Ground state of 21 particles with the Coulomb repulsion 1/r on a spherical cap

21 identical classical particles lie on the part z ≥ −1/2 of the sphere ρ² + z² = 1 (ρ is the distance from the z axis). Each of the 210 pairs adds v = 1/r, with r the straight-line distance. Enclose the lowest energy E₀ over all configurations.

Bounds, including the cost of any other n, are rounded outwards (lower ones down, upper ones up). Gaps come from the printed bounds.

The tangent in r² at r = 1.45 gives v ≥ 1.0344 − 0.16401r² (rounded outwards). All points lie in a ball of squared radius 1, so Σ_pairs r² ≤ 441, and E₀ ≥ 144.8. A regular 21-gon at ρ = 1 has the distances 0.298, 0.59, 0.868, 1.127, 1.36, 1.564, 1.732, 1.862, 1.95, 1.994. Unrounded, they give v = 3.35, 1.70, 1.15, 0.888, 0.735, 0.640, 0.577, 0.537, 0.513, 0.501, so E₀ ≤ 222.5.

The best of 600 numerical descents (point group Cs), with its particles grouped by place on the meridian, and with distances and energies from the unrounded positions:
particles | ρ | z | azimuths φ (°) | nearest r | Σv within
5 | 0.5 to 0.66 | 0.76 to 0.86 | 22 94 165 239 310 | 0.69 to 0.7 | 11.542
8 | 0.97 to 0.99 | 0.11 to 0.23 | 0 44 89 135 180 224 269 315 | 0.73 to 0.75 | 22.804
8 | 0.866 | −0.5 | 22 66 113 157 202 247 291 338 | 0.65 to 0.66 | 25.920
Pairs between rows add 34.447 (1 with 2), 24.558 (1 with 3), 51.116 (2 with 3). The total, verified and rounded up, gives E₀ ≤ 170.387.

Let K(x, x′) = Σ_m K_m(s, s′) cos m(φ − φ′), s being the place on the meridian. If each K_m is a positive semidefinite form in a few functions of s, then Σ_ij K, with i = j included, is a sum of squares. Subtracting it and sharing the one-body terms among the pairs gives E₀ ≥ 210 min [v − 2K(x, x′) + W(x) + W(x′)] with W = −K(x, x)/20. With functions adapted to the trial configuration above, a semidefinite program picks K at sampled positions, and the minimum is then bounded rigorously on small cells that cover all positions. Its dual, the relaxed optimum, is a pair distribution that no configuration need have. The table gives its (uncertified) particle count and mean z in zones cut midway between the rows above. Gaps are relative to 21a|v′(a)| = 30.0, with a = 0.700 the median nearest distance.
functions for m = 0, 1, … | relaxed optimum | lower bound | gap | seconds
4 2 1 1 | 8.29 at 0.65, 0.72 at 0.44, 11.99 at −0.5 | 155.9 | 48% | 4.0
5 4 3 2 1 | 5.13 at 0.73, 5.92 at 0.31, 9.95 at −0.5 | 167.12 | 11% | 4.4
7 5 4 4 3 2 2 1 | 4.57 at 0.8, 7.54 at 0.25, 8.89 at −0.5 | 169.684 | 2.3% | 5.3
9 7 7 6 6 5 4 3 3 2 1 | 4.86 at 0.8, 7.76 at 0.21, 8.38 at −0.5 | 170.280 | 0.36% | 7.2
12 10 10 9 8 8 7 7 6 5 4 3 3 2 1 | 4.54 at 0.82, 8.01 at 0.22, 8.45 at −0.5 | 170.306 | 0.27% | 15

A harmonic costs nothing on a thin ring where its own sum vanishes. On the trial's first row of 8, the unrounded angles give Σ_ij cos m(φ − φ′) = 0.0002, 0.01, 0.0009, 0.0004, 0.003, 0.1, 0.01, 63.58, 0.02, 0.3, 0.01, 0.004, 0.03, 0.55 for m = 1 to 14. Of the best kernel's gap of 0.081 (with shares from unrounded values), 55% is the trial's Σ_ij K, led by m = 0 (37%) and m = 8 (5%). Passing from sampled positions to whole cells loses 19%, and the rest is pairs above the minimum.

The number n of particles with z > cos(9π/16) ≈ −0.195 is 13 in the trial and 12.55 in the best kernel's relaxed optimum. Once n is fixed, pairs with two, one or no particles there can have separate minima. For n = 13 a new kernel gives 78 × 0.815198 + 104 × 0.811897 + 28 × 0.797247 ≥ 170.345. One more kernel is made for n = 0 to 12 together and one for n = 14 to 21 together (37 s in all), and each n takes the best bound from any kernel, the earlier ones included:
n | E, at least
0 to 10 | 170.996
11 | 170.703
12 | 170.389
13 | 170.345
14 | 170.646
15 | 171.067
16 to 21 | 171.470
Every ground state thus has n = 13, and any other n costs at least 0.002 more. In all, 170.345 ≤ E₀ ≤ 170.387, a gap of 0.14% against the tangent's 85%.